Anticommuting sets for the Majorana–Hubbard model on a graph of six sites and twelve bonds

The γᵢ are Hermitian, with γᵢγⱼ + γⱼγᵢ = 2δᵢⱼ, and act on 8 states, of both fermion parities. A string is a Hermitian product such as iγ₁γ₂, and squares to 1. Enclose the lowest eigenvalue E₀ of
  (a) H = −2iγ₁γ₂ − 2iγ₁γ₃ − 2iγ₁γ₄ − 2iγ₂γ₃ + iγ₂γ₄ − 2iγ₂γ₅ + iγ₃γ₄ + iγ₃γ₅ − 2iγ₃γ₆ + iγ₄γ₅ + iγ₄γ₆ + iγ₅γ₆ + 3γ₁γ₂γ₅γ₆
  (b) H = −iγ₁γ₂ − iγ₁γ₃ − iγ₁γ₄ − iγ₂γ₃ − iγ₂γ₄ − iγ₂γ₅ − iγ₃γ₄ − iγ₃γ₅ − iγ₃γ₆ − iγ₄γ₅ − iγ₄γ₆ − iγ₅γ₆ + 2γ₁γ₂γ₅γ₆

Bounds are rounded outwards (lower ones down, upper ones up). Percentages come from the rounded numbers as printed.

(a) Giving each term its own lowest eigenvalue, E₀ ≥ −21. These terms anticommute:
  iγ₁γ₂ with iγ₁γ₃, iγ₁γ₄, iγ₂γ₃, iγ₂γ₄, iγ₂γ₅
  iγ₁γ₃ with iγ₁γ₄, iγ₂γ₃, iγ₃γ₄, iγ₃γ₅, iγ₃γ₆, γ₁γ₂γ₅γ₆
  iγ₁γ₄ with iγ₂γ₄, iγ₃γ₄, iγ₄γ₅, iγ₄γ₆, γ₁γ₂γ₅γ₆
  iγ₂γ₃ with iγ₂γ₄, iγ₂γ₅, iγ₃γ₄, iγ₃γ₅, iγ₃γ₆, γ₁γ₂γ₅γ₆
  iγ₂γ₄ with iγ₂γ₅, iγ₃γ₄, iγ₄γ₅, iγ₄γ₆, γ₁γ₂γ₅γ₆
  iγ₂γ₅ with iγ₃γ₅, iγ₄γ₅, iγ₅γ₆
  iγ₃γ₄ with iγ₃γ₅, iγ₃γ₆, iγ₄γ₅, iγ₄γ₆
  iγ₃γ₅ with iγ₃γ₆, iγ₄γ₅, iγ₅γ₆, γ₁γ₂γ₅γ₆
  iγ₃γ₆ with iγ₄γ₆, iγ₅γ₆, γ₁γ₂γ₅γ₆
  iγ₄γ₅ with iγ₄γ₆, iγ₅γ₆, γ₁γ₂γ₅γ₆
  iγ₄γ₆ with iγ₅γ₆, γ₁γ₂γ₅γ₆
A sum Σ aP of mutually anticommuting strings squares to Σ a², so it is at least −√(Σ a²). Splitting the terms into such groups,
  −2iγ₁γ₂ + iγ₂γ₄ − 2iγ₂γ₅ ≥ −√(4 + 1 + 4) = −3
  −2iγ₁γ₃ − 2iγ₂γ₃ + iγ₃γ₅ − 2iγ₃γ₆ + 3γ₁γ₂γ₅γ₆ ≥ −√(4 + 4 + 1 + 4 + 9) = −√22
  −2iγ₁γ₄ + iγ₃γ₄ + iγ₄γ₅ + iγ₄γ₆ ≥ −√(4 + 1 + 1 + 1) = −√7
  iγ₅γ₆ ≥ −1
and E₀ ≥ −4 − √7 − √22 ≥ −11.3362.

Putting a = ⟨P⟩ gives Σ⟨P⟩² ≤ 1 on any such set. These inequalities can be added with weights, even where the sets overlap. The weighted sets
  2 × {iγ₁γ₂, iγ₁γ₃, iγ₁γ₄}
  4 × {iγ₁γ₂, iγ₂γ₃, iγ₂γ₄, iγ₂γ₅}
  3 × {iγ₁γ₄, iγ₂γ₄, iγ₃γ₄, iγ₄γ₅, iγ₄γ₆}
  3 × {iγ₂γ₅, iγ₃γ₅, iγ₄γ₅, iγ₅γ₆}
  8 × {iγ₁γ₃, iγ₂γ₃, iγ₃γ₅, iγ₃γ₆, γ₁γ₂γ₅γ₆}
  2 × {iγ₁γ₄, iγ₂γ₄, iγ₄γ₅, iγ₄γ₆, γ₁γ₂γ₅γ₆}
add up to 6⟨iγ₁γ₂⟩² + 10⟨iγ₁γ₃⟩² + 7⟨iγ₁γ₄⟩² + 12⟨iγ₂γ₃⟩² + 9⟨iγ₂γ₄⟩² + 7⟨iγ₂γ₅⟩² + 3⟨iγ₃γ₄⟩² + 11⟨iγ₃γ₅⟩² + 8⟨iγ₃γ₆⟩² + 8⟨iγ₄γ₅⟩² + 5⟨iγ₄γ₆⟩² + 3⟨iγ₅γ₆⟩² + 10⟨γ₁γ₂γ₅γ₆⟩² ≤ 22. By Cauchy–Schwarz, with each squared coupling divided by its coefficient in that sum,
  ⟨H⟩² ≤ 22·(4/6 + 4/10 + 4/7 + 4/12 + 1/9 + 4/7 + 1/3 + 1/11 + 4/8 + 1/8 + 1/5 + 1/3 + 9/10) = 28477/252,
so E₀ ≥ −10.6304.

For an upper bound, start from the state with iγ₃γ₄ = −1, iγ₂γ₅ = iγ₁γ₆ = 1. With c = cos θ and s = sin θ, U = exp(iθG/2) has U†PU = cP + i·sPG if P anticommutes with G. Apply U in turn for
  G = iγ₁γ₃, c₁ = 21/29, s₁ = 20/29
  G = iγ₂γ₄, c₂ = 15/17, s₂ = −8/17
  G = iγ₃γ₆, c₃ = 4/5, s₃ = −3/5
  G = iγ₂γ₃, c₄ = 24/25, s₄ = −7/25
Only products of the fixed strings have nonzero means in the starting state, so ⟨iγ₁γ₂⟩ = −s₁s₂c₄ + c₁s₃s₄ = 26697/61625, ⟨iγ₁γ₃⟩ = −c₁s₃c₄ − s₁s₂s₄ = 20104/61625, ⟨iγ₁γ₄⟩ = s₁c₂ = 300/493, ⟨iγ₂γ₃⟩ = −c₁s₂c₃ = 672/2465, ⟨iγ₂γ₄⟩ = c₁c₂c₃s₄ = −1764/12325, ⟨iγ₂γ₅⟩ = c₂c₄ = 72/85, ⟨iγ₃γ₄⟩ = ⟨γ₁γ₂γ₅γ₆⟩ = −c₁c₂c₃c₄ = −6048/12325, ⟨iγ₃γ₅⟩ = c₂s₄ = −21/85, ⟨iγ₃γ₆⟩ = s₁c₄ − c₁s₂s₃s₄ = 44328/61625, ⟨iγ₄γ₅⟩ = s₂ = −8/17, ⟨iγ₄γ₆⟩ = c₁c₂s₃ = −189/493, ⟨iγ₅γ₆⟩ = 0. This gives ⟨H⟩ = −2·(26697/61625) − 2·(20104/61625) − 2·(300/493) − 2·(672/2465) − 1764/12325 − 2·(72/85) − 6048/12325 − 21/85 − 2·(44328/61625) − 8/17 − 189/493 + 3·(−6048/12325) ≤ −9.6209.

Hence −10.6304 ≤ E₀ ≤ −9.6209, a gap of 10% of the trial energy's depth below the spectrum's mean (at 0). Numerically (uncertified) E₀ ≈ −9.7422, so the lower bound has 88% of the slack. In the numerical ground state the sets have Σ⟨P⟩² ≈ 0.61, 1.00, 1.00, 1.00, 1.00, 1.00. Equality in the bound would need, among other things, ⟨iγ₁γ₂⟩ ≈ 0.69, ⟨iγ₅γ₆⟩ ≈ −0.69 and ⟨γ₁γ₂γ₅γ₆⟩ ≈ −0.62, where that state has 0.32, −0.16 and −0.47.

(b) Term by term, E₀ ≥ −14. Grouping the terms,
  −iγ₁γ₃ − iγ₂γ₃ − iγ₃γ₄ − iγ₃γ₅ − iγ₃γ₆ ≥ −√(1 + 1 + 1 + 1 + 1) = −√5
  −iγ₁γ₄ − iγ₂γ₄ − iγ₄γ₅ − iγ₄γ₆ + 2γ₁γ₂γ₅γ₆ ≥ −√(1 + 1 + 1 + 1 + 4) = −2√2
  −iγ₂γ₅ − iγ₅γ₆ ≥ −√(1 + 1) = −√2
  −iγ₁γ₂ ≥ −1
and E₀ ≥ −1 − 3√2 − √5 ≥ −7.4788.

The weighted sets
  3 × {iγ₁γ₂, iγ₂γ₃, iγ₂γ₄, iγ₂γ₅}
  4 × {iγ₁γ₄, iγ₂γ₄, iγ₃γ₄, iγ₄γ₅, iγ₄γ₆}
  3 × {iγ₂γ₅, iγ₃γ₅, iγ₄γ₅, iγ₅γ₆}
  6 × {iγ₁γ₃, iγ₂γ₃, iγ₃γ₅, iγ₃γ₆, γ₁γ₂γ₅γ₆}
  2 × {iγ₁γ₄, iγ₂γ₄, iγ₄γ₅, iγ₄γ₆, γ₁γ₂γ₅γ₆}
add up to 3⟨iγ₁γ₂⟩² + 6⟨iγ₁γ₃⟩² + 6⟨iγ₁γ₄⟩² + 9⟨iγ₂γ₃⟩² + 9⟨iγ₂γ₄⟩² + 6⟨iγ₂γ₅⟩² + 4⟨iγ₃γ₄⟩² + 9⟨iγ₃γ₅⟩² + 6⟨iγ₃γ₆⟩² + 9⟨iγ₄γ₅⟩² + 6⟨iγ₄γ₆⟩² + 3⟨iγ₅γ₆⟩² + 8⟨γ₁γ₂γ₅γ₆⟩² ≤ 18. By Cauchy–Schwarz,
  ⟨H⟩² ≤ 18·(1/3 + 1/6 + 1/6 + 1/9 + 1/9 + 1/6 + 1/4 + 1/9 + 1/6 + 1/9 + 1/6 + 1/3 + 4/8) = 97/2,
so E₀ ≥ −√194/2 ≥ −6.9642.

For an upper bound, start from the state with iγ₁γ₂ = iγ₃γ₄ = iγ₅γ₆ = 1. Apply U in turn for
  G = iγ₂γ₄, c₁ = 15/17, s₁ = 8/17
  G = iγ₄γ₆, c₂ = 12/13, s₂ = 5/13
  G = iγ₁γ₅, c₃ = 24/25, s₃ = −7/25
Then ⟨iγ₁γ₂⟩ = c₁c₃ = 72/85, ⟨iγ₁γ₃⟩ = ⟨iγ₂γ₄⟩ = ⟨iγ₃γ₅⟩ = ⟨iγ₄γ₆⟩ = 0, ⟨iγ₁γ₄⟩ = s₁c₂c₃ + s₂s₃ = 1709/5525, ⟨iγ₂γ₃⟩ = s₁ = 8/17, ⟨iγ₂γ₅⟩ = −c₁s₃ = 21/85, ⟨iγ₃γ₄⟩ = c₁c₂ = 180/221, ⟨iγ₃γ₆⟩ = c₁s₂ = 75/221, ⟨iγ₄γ₅⟩ = s₂c₃ − s₁c₂s₃ = 2712/5525, ⟨iγ₅γ₆⟩ = c₂c₃ + s₁s₂s₃ = 4616/5525, ⟨γ₁γ₂γ₅γ₆⟩ = −c₁c₂ = −180/221. This gives ⟨H⟩ = −72/85 − 1709/5525 − 8/17 − 21/85 − 180/221 − 75/221 − 2712/5525 − 4616/5525 + 2·(−180/221) ≤ −5.9831.

Hence −6.9642 ≤ E₀ ≤ −5.9831, a gap of 16% of the trial energy's depth below the spectrum's mean (at 0). Numerically E₀ ≈ −6.0435, so the lower bound has 94% of the slack. In the ground state the sets have Σ⟨P⟩² ≈ 1.00, 1.00, 1.00, 1.00, 1.00. Equality in the bound would need, among other things, ⟨iγ₂γ₄⟩ ≈ 0.29, ⟨iγ₃γ₅⟩ ≈ 0.29 and ⟨iγ₁γ₃⟩ ≈ 0.43, where that state has −0.08, −0.08 and 0.13.